A moment hierarchy for spins 1 on a polyhedron of 26 triangles and 3 quadrilaterals

All 18 sites have spin s = 1. H = Σ J Sᵢ·Sⱼ over 45 bonds:
J = 1 on the path 1–2–…–18, 1–3, 1–9, 1–11, 2–4, 2–7, 2–9, 3–5, 3–11, 3–12, 4–6, 4–7, 5–13, 6–8, 6–13, 6–17, 7–9, 8–16, 9–16, 10–15, 10–16, 11–14, 11–15, 12–14, 13–17, 13–18, 14–18, 15–18, 16–18
It has 3.9×10⁸ states and 6 site symmetries. Enclose its ground-state energy E₀.

Bounds are rounded outwards (lower ones down, upper ones up). Gaps and percentages come from the printed bounds.

Luttinger–Tisza. As a matrix, J + diag(μ) ⪰ 0 for μ = 2.48 on {1,5,8,10,12,17}, 1.95 on {2,4,7,14,15,18} and 2.82 on {3,6,9,11,13,16}. Then H + ½Σ μSᵢ² is a sum of squares, and E₀ ≥ −½Σ μ s(s+1) = −½(6×2.48×2 + 6×1.95×2 + 6×2.82×2) ≥ −43.500. With s² instead, unentangled states have ⟨H⟩ ≥ −21.750.

Or split H into solvable pieces and their symmetry images, and add up the minima. S(A) sums the spins on the sites A:
  0.5 S₃·S(2,4,5,12) ≥ −0.5×1×(4 + 1) = −2.5 [6 images]
  0.25 S(1,2,3)² ≥ 0; likewise S(4,5,6)², S(7,8,9)², S(10,15,16)², S(11,12,14)² and S(13,17,18)²
  0.25 S(1,2,9)² ≥ 0; likewise S(3,4,5)², S(6,7,8)², S(10,11,15)², S(12,13,14)² and S(16,17,18)²
  0.25 S(1,3,11)² ≥ 0; likewise S(3,11,12)², S(5,6,13)², S(6,13,17)², S(8,9,16)² and S(9,10,16)²
  0.5 S(2,4,7)² ≥ 0; likewise S(14,15,18)²
Pairs in several pieces get their full J: 2×0.5 = 1 on 1–2, 1–3, 1–9, 1–11, 2–3, 2–9, 3–11 (and pairs equivalent by symmetry). Subtract the squares' s(s+1) terms, 16.5×2 = 33. So E₀ ≥ −6×2.5 − 33 = −48. Luttinger–Tisza's optimum would make 0.5 S₃·S(2,4,5,12) ≈ −2.64, below its minimum.

Singlets on 1–9, 2–7, 3–12, 4–5, 6–17, 8–16, 10–15, 11–14, 13–18 give E₀ ≤ −9×2 = −18.

Matrix-product states of spin 0 keeping 10, 30, 100 and 300 multiplets (22 s) certify E₀ ≤ −27.109, −28.212, −28.689 and −28.809. From below, minimize ⟨H⟩ over moments that obey ⟨O†O⟩ ≥ 0 for O in a growing span of operators, and two commutator conditions that any ground state meets. Quadratics are Sᵢ·Sⱼ, Sᵢ×Sⱼ and the symmetric traceless tensors SᵢᵃSⱼᵇ (also with i = j). Gaps are relative to the best trial energy, −28.809:
  the identity and the 18 spins, which is Luttinger–Tisza with the best μ (30 moments, <0.1 s): E₀ ≥ −43.387, gap 51%
  + quadratics on the 45 bonds (612 moments, 0.3 s): E₀ ≥ −31.411, gap 9.0%
  + quadratics on 114 pairs within distance 2 (1954 moments, 5 s): E₀ ≥ −30.808, gap 6.9%
  + quadratics on all 153 pairs (2052 moments, 11 s): E₀ ≥ −30.600, gap 6.2%
  + ⟨[H, Sᵢ·Sⱼ×Sₖ]⟩ = 0 (2052 moments, 11 s): E₀ ≥ −30.574, gap 6.1%
  + ⟨[O†, [H, O]]⟩ ≥ 0 (2052 moments, 32 s): E₀ ≥ −30.434, gap 5.6%
So −1.6908 ≤ E₀/18 ≤ −1.6005. Entanglement gains at least −21.75 + 28.809 = 7.059, and the enclosure's width, 1.625, is 23% of that.

The quadratics gain 12.787 in reaching −30.600. That bound falls to −32.109 (12% of the gain lost) without Sᵢ·Sⱼ, falls to −37.266 (52% of the gain lost) without Sᵢ×Sⱼ and barely changes without the tensors.

Uncertified mean ⟨Sᵢ·Sⱼ⟩ in the last relaxation (trial state in brackets), for 54 of the 153 pairs:
  distance 1: −0.570 (−0.766) on 6 pairs like 1–2, −0.521 (−0.073) on 6 pairs like 1–3, −1.073 (−1.190) on 6 pairs like 1–9, −1.248 (−1.320) on 6 pairs like 1–11, −0.715 (−0.805) on 6 pairs like 2–3, −0.757 (−0.723) on 6 pairs like 2–4, −0.247 (0.124) on 6 pairs like 2–9
  distance 2: 0.179 (−0.054) on 6 pairs like 1–4
  distance 3: −0.648 (−0.315) on 6 pairs like 1–6
The pieces' gap of 67% arises as the trial state's unrounded correlations give 0.5 S₃·S(2,4,5,12) ≈ −1.60 against −2.5, 0.25 S(1,2,3)² ≈ 0.68 against 0, 0.25 S(1,2,9)² ≈ 0.58 against 0, 0.25 S(1,3,11)² ≈ 0.76 against 0 and 0.5 S(2,4,7)² ≈ 0.83 against 0.

With ⟨H⟩ at most the trial energy, quadratics and commutators certify that in any ground state ⟨Sᵢ·Sⱼ⟩, averaged over the 6 pairs like 2–9, is in [−1.089, 0.637], which leaves its sign open. Likewise S(S+1) ≤ 15.5, so the total spin is at most 3.